Density-matrix conditions for an open chain of 5 sites in the Hubbard model

The five sites have one orbital each, and the four bonds are 1–2–3–4–5. The Hamiltonian is H = −t Σ hᵢⱼ + U Σ nᵢ↑nᵢ↓, where hᵢⱼ = Σσ (c†ᵢσ cⱼσ + h.c.) hops along a bond. Here t = 1 and U = 3, so energies are in units of t.

We bound E₀, the lowest energy of this finite lattice model with four electrons and any spin, by minimizing ⟨H⟩ under conditions that every two-electron density matrix obeys. The dual solutions are verified in interval arithmetic.

Bounds are rounded outwards (lower ones down, upper ones up). Gaps, gains and their percentages come from the printed numbers.

The one-electron levels are ±1.732, ±1 and 0, so four free electrons close a shell below a gap of 1.000. The best determinant found, which breaks spin symmetry with |n↑ − n↓| up to 0.65, gives E₀ ≤ −3.1569 and a numerical eigenvector of spin 0 over 100 determinants gives E₀ ≤ −3.7424, a correlation energy of 0.5855.

Averaged over spin rotations and the symmetry (1↔5, 2↔4), the one- and two-electron density matrices have 106 distinct entries, which fix ⟨H⟩ and are tied by ⟨Σnᵢ⟩ = 4 and ⟨c†c(Σnᵢ − 4)⟩ = 0. Condition D asks for ⟨A†A⟩ ≥ 0 for every combination A of products cc, which gives blocks of 15 singlet and 10 triplet pairs. Alone, it lets all 6 electron pairs take the ground state of two electrons with the one-body terms divided by 3. That energy is at least −0.9559 for a singlet and −0.9107 for a triplet, so E₀ ≥ 6×(−0.9559) = −5.7354. This puts 3.25 electrons in one orbital.

Q does the same for c†c†, and G for c†c less a constant, with 25 charge and 25 spin operators. T1 and T2 ask for ⟨A†A + AA†⟩ ≥ 0 with A made of ccc or of c†cc, in which three-electron terms cancel; T2 has 125 spin-½ and 50 spin-3/2 operators. Symmetry splits the blocks further.

conditions | largest block | seconds | E₀ ≥ | gap/correlation energy
DQ | 9 | 0.03 | −4.228 | 83%
DG | 13 | 0.04 | −3.848 | 18%
DQG | 13 | 0.04 | −3.8128 | 12%
DQG + T1 | 20 | 0.07 | −3.7617 | 3.3%
DQG + T2 terms within a bond | 15 | 0.06 | −3.8120 | 12%
DQG + T2 terms on any two sites | 33 | 0.08 | −3.7706 | 4.8%
DQG + T1 + T2 | 63 | 0.2 | −3.7438 | 0.24%

The optima found violate the missing conditions by these lowest eigenvalues, for A with a unit vector of coefficients over distinct products of spin orbitals.

optimum | Q (singlet, triplet) | G (charge, spin) | T1 (spin ½, 3/2) | T2 (spin ½, 3/2)
D | −0.93, −0.93 | −1.2, −3.2 | −0.99, −0.99 | −3.2, −3.2
DQ | imposed | −0.11, −0.15 | −0.080, −0.050 | −0.19, −0.18
DG | −0.050, ≥ 0 | imposed | −0.056, −0.013 | −0.083, −0.038
DQG | imposed | imposed | −0.020, −0.0045 | −0.031, −0.018
DQG + T1 | imposed | imposed | imposed | −0.0058, −0.0059

A most violated T2 operator at the DQG optimum has 4%, 72% and 24% of its weight on one, two and three sites. Of the 0.0690 that T1 and T2 gain together, T1 alone brings 74% and T2 within bonds 1%. Taking one block out of DQG lowers its unrounded bound by 0.212 for D's singlets, 0.109 for G's spin block, 0.035 for Q's singlets, 0.022 for G's charge block and 0.015 for D's triplets, and by under 0.001 for Q's triplets. Some of the uncertified optimal moments compare with the symmetry-averaged trial state's as follows.

moment | DQ | DQG | all five | trial state
⟨n₁⟩ | 0.771 | 0.789 | 0.790 | 0.790
⟨n₂⟩ | 0.857 | 0.850 | 0.860 | 0.860
⟨n₃⟩ | 0.744 | 0.723 | 0.701 | 0.699
⟨n₁↑n₁↓⟩ | 0.028 | 0.041 | 0.049 | 0.050
⟨n₂↑n₂↓⟩ | 0.058 | 0.091 | 0.103 | 0.103
⟨n₃↑n₃↓⟩ | 0.022 | 0.051 | 0.060 | 0.060
⟨h₁₂⟩ | 1.375 | 1.326 | 1.361 | 1.364
⟨h₂₃⟩ | 1.030 | 1.053 | 1.058 | 1.056
⟨S₁·S₂⟩ | −0.477 | −0.341 | −0.349 | −0.351
⟨S₂·S₃⟩ | −0.256 | −0.174 | −0.158 | −0.157
natural occupation 1 | 1.900 | 1.895 | 1.895 | 1.893
natural occupation 2 | 1.814 | 1.756 | 1.810 | 1.816
natural occupation 3 | 0.100 | 0.178 | 0.150 | 0.147
natural occupation 4 | 0.100 | 0.105 | 0.097 | 0.097

As U varies, the first three rungs give these lower bounds.

U | best determinant | trial spin | E₀ ≤ | DQ | DG | DQG | last gap/correlation energy
−4 | −9.903 | 0 | −10.417 | −24.858 | −10.478 | −10.477 | 12%
1 | −4.6389 | 0 | −4.7281 | −4.839 | −4.7380 | −4.7339 | 6.5%
2 | −3.823 | 0 | −4.166 | −4.467 | −4.212 | −4.195 | 8.5%
4 | −2.697 | 0 | −3.423 | −4.066 | −3.600 | −3.551 | 18%
8 | −1.938 | 0 | −2.725 | −3.757 | −3.148 | −3.079 | 45%
16 | −1.744 | 0 | −2.258 | −3.575 | −2.906 | −2.828 | 111%